A moment bootstrap for the Hubbard model with exchange on the honeycomb lattice at n = 1

Spin-½ electrons move on an infinite two-dimensional lattice with sites A and B in each cell. Each cell's bonds, with the far end's cell offset in brackets, are A–B, B–A(1,0), B–A(0,1). Each site has three bonds.

  H = Σ_bonds [−t T_ij + J S_i·S_j] + Σ_sites (U/2) q_i²,

with T_ij = Σ_σ (c†_iσ c_jσ + h.c.), q_i = n_i − 1 and S_i the spin at i. Here t = 1, J = −1 and U = 5. There is n = 1 electron per site, and e is the ground-state energy per site. Which families of operators raise the lower bound on e most?

Bounds on e are rounded outwards (lower ones down, upper ones up), and a tiny safety margin can shift even round values. Gaps and percentages come from the rounded bounds.

For any operators O_a, the matrix ⟨O_a† O_b⟩ is positive semidefinite. The expectation values (moments) of a ground state averaged over the symmetries of H, particle–hole included, obey this. So the least energy of all symmetric moments that do, and that have the given density, is a lower bound, which a sum of squares certifies. Sites are named by position, so B10 is site B of cell (1,0). The equation of motion
  [c↑(A11), H] = −[c↑(B01) + c↑(B10) + c↑(B11)] + 5(n↓(A11) − ½) c↑(A11) − 0.5([S(B01) + S(B10) + S(B11)]·σ c(A11))↑
suggests which O to try, with σ the Pauli matrices.

Positive density matrices on single bonds, kept throughout, give e ≥ −1.2653. At that optimum the amplitudes g = ⟨c†_i↑ c_j↑⟩ around a site have Σg² = 3 × 0.4874² ≈ 0.713, above Pauli's limit ⟨n↑⟩(1 − ⟨n↑⟩) = 0.500 × 0.500 ≈ 0.250. Operators are taken from windows: those of radius 0 to 3, counted in bonds, around the sites A00 B00 A01 hold 3, 8, 17 and 28 sites. Taking as O every c_i and c†_i in the largest window gives −0.8639. That optimum has Σg² = 3 × 0.2647² ≈ 0.210. The site is empty, spin up, spin down or doubly occupied with probabilities 0.096, 0.404, 0.404 and 0.096, for which Cauchy–Schwarz allows 0.404(√0.096 + √0.096)² ≈ 0.155, so no state has these moments. Adding b_iσ = (2n_i,−σ − 1)c_iσ gives −0.7532. With windows of radius 0, 1, 2 and 3 this bound is −0.9351, −0.7621, −0.7549 and −0.7532.

Upper bounds come from trial states. Uncorrelated sites, filled at random so as to minimize just the on-site terms, have energy 0. A Hartree–Fock state (local spins up to 0.50, a net spin of 0.50 per site) gives e ≤ −0.3749. Separate strips holding 11/12 of the bonds, in matrix-product states of bond dimension 1, give e ≤ −0.3437. A gap is the distance from a lower bound to −0.3749, relative to the energy 0.3749 gained over the uncorrelated sites.

Each round now tries every remaining family and keeps the best. One-site operators fill the window of radius 3, and the others that of radius 2, which has 19 bonds. Here a pair i, j is a bond; a triple i, j, k is any three connected sites; l is two bonds from i. Adjoints and all spin components are included. The 4-site ρ is the density matrix of the sites A00 B00 A01 A10. A ground state also has ⟨[H, O]⟩ = 0, which is tried for number-conserving O of low degree whose equation needs no new moments. Trials above a size limit were skipped. Each entry is the rise of the rounded lower bound, in percent of the distance 0.3783 from −0.7532 to the upper bound, and 0 stands for anything under 0.05.
family | new moments at first | round 1 | round 2 | round 3 | round 4 | round 5
{n_i, n_i², S_i, c†_i c_j} | 125 | 56.8 | 4.8 | 0.5 | 0.2 | 0.2
{c_i c_i, c_i c_j} | 45 | 56.8 | 4.8 | 0.5 | 0.2 | 0
q_i c_j | 62 | 33.2 | 6.1 | 1.4 | 1.5 | 1.7
S_i c_j | 84 | 60.8 | kept | kept | kept | kept
c†_i c_j c_j | 62 | 33.2 | 6.6 | 1.7 | 2.1 | kept
S_i S_j | 41 | 0 | 0 | 0 | 0 | 0
S_i b_j | 84 | 36.2 | 10.6 | kept | kept | kept
c†_i c_j c_k | 716 | 6.0 | not tried | not tried | not tried | not tried
c_i c_l | 82 | 0 | 0 | 0 | 0 | 0
4-site ρ | 105 | 47.1 | 6.0 | 2.3 | kept | kept
⟨[H, O]⟩ = 0 | 0 | no equations | 0 | 0 | 0 | 0
Most of what {n_i, n_i², S_i, c†_i c_j} offered in round 1 is also supplied by S_i c_j. Most of what {c_i c_i, c_i c_j} offered in round 1 is also supplied by S_i c_j.

In the ladder each row adds to those above it. The last columns are some uncertified means at one optimum. Sums and limits use their unrounded values.
added | moments | largest matrix | seconds for this solve alone | lower bound | gap | q_i² | T_ij | S_i·S_j | Σg² | its Cauchy–Schwarz limit
bonds only | 7 | 4 | <0.1 | −1.2653 | 238% | 0.388 | 1.949 | −0.459 | 0.713 | 0.238
c_i | 16 | 28 | <0.1 | −0.8639 | 130% | 0.191 | 1.059 | −0.164 | 0.210 | 0.155
b_i | 37 | 56 | <0.1 | −0.7532 | 101% | 0.193 | 0.864 | −0.040 | 0.140 | 0.156
S_i c_j | 121 | 94 | 0.1 | −0.5233 | 40% | 0.208 | 0.696 | −0.0004 | 0.091 | 0.165
S_i b_j | 268 | 132 | 0.4 | −0.4831 | 29% | 0.232 | 0.726 | −0.018 | 0.099 | 0.178
4-site ρ | 366 | 132 | 0.6 | −0.4743 | 27% | 0.229 | 0.732 | −0.034 | 0.101 | 0.177
c†_i c_j c_j | 488 | 170 | 0.9 | −0.4665 | 24% | 0.232 | 0.741 | −0.043 | 0.103 | 0.178
q_i c_j | 642 | 208 | 2 | −0.4600 | 23% | 0.228 | 0.725 | −0.039 | 0.099 | 0.176
A spin with three neighbours has Σ_j S_i·S_j ≥ −1.25. In the row 'bonds only', a site holds a spin with probability 0.612, which allows −0.765, yet the sum is −1.376. The later rows respect this to 0.01.

From the bound −0.4600 after round 5, leaving out c_i costs 0.0626; S_i c_j costs 0.0520; b_i costs 0.0500; c†_i c_j c_j costs 0.0087; q_i c_j costs 0.0065; S_i b_j costs 0.0054; 4-site ρ costs 0.0050.

The gap 0.0851 of the best bound splits among the terms of H by the difference of their uncertified means:
term | coefficient per site | mean in the bound | in the best trial state | part of the gap
q_i² | 2.5 | 0.2276 | 0.0000 | −0.569
T_ij | −1.5 | 0.7250 | 0.0000 | 1.088
S_i·S_j | −1.5 | −0.0390 | 0.2500 | −0.434

Result: −0.4600 ≤ e ≤ −0.3749, a gap of 23%.